Delsarte–Yudin bounds for 89 axes on ℝP³ with the frame potential (1 − r²)^(7/2)

N = 89 undirected axes in ℝ⁴ act as classical particles. Two at an angle θ have the distance r = sin θ. (As unit quaternions they are orientations of a rigid body, and θ is half the rotation angle.) The energy E sums (1 − r²)^(7/2) over all 3916 pairs, and E₀ is its minimum. Particles may coincide.

Bounds are rounded outwards (lower ones down, upper ones up). Gaps and the slack on the trial come from the printed bounds, and shares of the slack are rounded so that they add up.

With t = cos²θ, a pair has f(t) = t^(7/2). The zonal polynomials of ℝP³ are P₁ = (4t − 1)/3, P₂ = (16t² − 12t + 1)/5, P₃ = (64t³ − 80t² + 24t − 1)/7, P₄ = (256t⁴ − 448t³ + 240t² − 40t + 1)/9, P₅ = (1024t⁵ − 2304t⁴ + 1792t³ − 560t² + 60t − 1)/11, … By the addition theorem, each structure factor S_k = 1 + (2/89) Σ_pairs P_k(t) is a sum of squares. For h = Σ c_k P_k,
E = 3960.5 c₀ − 44.5 h(1) + Σ_pairs (f − h) + 44.5 Σ_(k≥1) c_k S_k,
so E₀ ≥ 3960.5 c₀ − 44.5 h(1) if h ≤ f and c₁, c₂, … ≥ 0. Numerically f = 0.0647 + 0.370 P₁ + 0.396 P₂ + 0.155 P₃ + 0.0151 P₄ − 0.00119 P₅ + 0.000237 P₆ − (6.85×10⁻⁵) P₇ + … The negative P₅ term rules out h = f.

Linear programs find h, and interval arithmetic proves h ≤ f. The dual optimum (uncertified) gives a particle w partners at each contact point t, and its first negative S_k shows the least degree worth trying next.
degree | t (w) with w ≥ 0.01 | f(t) | lower bound | next S_k ≤ −0.002 (k ≤ 20) | seconds
1 | 0.241 (88) | 0.007 | 27 | S₂ = −16 | 0.07
2 | 0 (43.4), 0.476 (44.6) | 0, 0.074 | 148.1 | S₃ = −10 | 0.04
3 | 0.089 (62.4), 0.614 (25.6) | 0.0002, 0.181 | 206.55 | S₄ = −6.8 | 0.05
4 | 0.071 (56.8), 0.529 (29.6), 1 (1.5) | 0.0001, 0.108, 1 | 211.001 | S₆ = −3.0 | 0.05
6 | 0 (9.7), 0.094 (48.7), 0.542 (28.1), 1 (1.4) | 0, 0.0003, 0.117, 1 | 211.137 | S₇ = −0.80 | 0.06
8 | 0.031 (25), 0.117 (34), 0.545 (27.6), 1 (1.4) | 5×10⁻⁶, 0.001, 0.12, 1 | 211.142 | – | 0.07

The best of 93 descents puts the particles on 51 sites, to within r = 0.02: 38 sites holding 2 and 13 sites holding 1. Between sites t runs from 1×10⁻⁷ to 0.981. Its S_k start 4.5×10⁻⁶, 1.3×10⁻⁵, 0.00015, 0.0084, 5.5, 1.1, 1.9. Its verified energy gives 211.142 ≤ E₀ ≤ 211.359. Random positions average 253.26, so the correlation energy (the amount that the upper bound saves) is 41.90. Relative to the correlation energy, the gap is 440% at degree 1, 151% at 2, 11% at 3, 0.85% at 4, 0.53% at 6 and 0.52% at 8.

A short certificate is exactly
h = 0.064545 + 0.36967 P₁ + 0.39479 P₂ + 0.15452 P₃ + 0.01543 P₄ + 0.00104 P₆,
with h ≤ f proved on 14 subintervals. It has h(1) = 0.999995 against f(1) = 1, so E₀ ≥ 211.130. Its slack on the trial is 0.229. From unrounded values, the S_k supply 25.2% of that, including S₄ (2.6%) and S₆ (22.1%). The table shares out the rest, assigning the trial's pairs to the nearest local minimum of f − h.
t | P₁, P₂, P₃, P₄, P₆ | f | h | pairs | share of slack
0 | −0.333, 0.2, −0.143, 0.111, 0.077 | 0 | −2×10⁻⁷ | 808 | 0.7%
0.089 | −0.215, 0.012, 0.078, −0.107, −0.056 | 0.000210 | 0.000209 | 1792 | 9.9%
0.542 | 0.389, −0.161, −0.186, 0.065, −0.027 | 0.117219 | 0.117217 | 1269 | 59.6%
1 | 1, 1, 1, 1, 1 | 1.000000 | 0.999995 | 47 | 4.6%

The same h gives E₀ ≥ 0.0322725N² − 0.4999975N for every N.
N | lower | trial's sites × occupancy | upper
87 | 200.770 | 35×2 + 17×1 | 200.977
88 | 205.918 | 36×2 + 16×1 | 206.136
89 | 211.130 | 38×2 + 13×1 | 211.359
90 | 216.407 | 39×2 + 12×1 | 216.646
91 | 221.748 | 38×2 + 15×1 | 221.997

Must particles come close? If all pairs have r ≥ r₀, h ≤ f is only needed there, and degree 20 gives E ≥ 211.177 for r₀ = 0.1, E ≥ 211.286 for r₀ = 0.2 and E ≥ 211.404 for r₀ = 0.3. The last exceeds the upper bound, so every ground state has a pair with r < 0.3.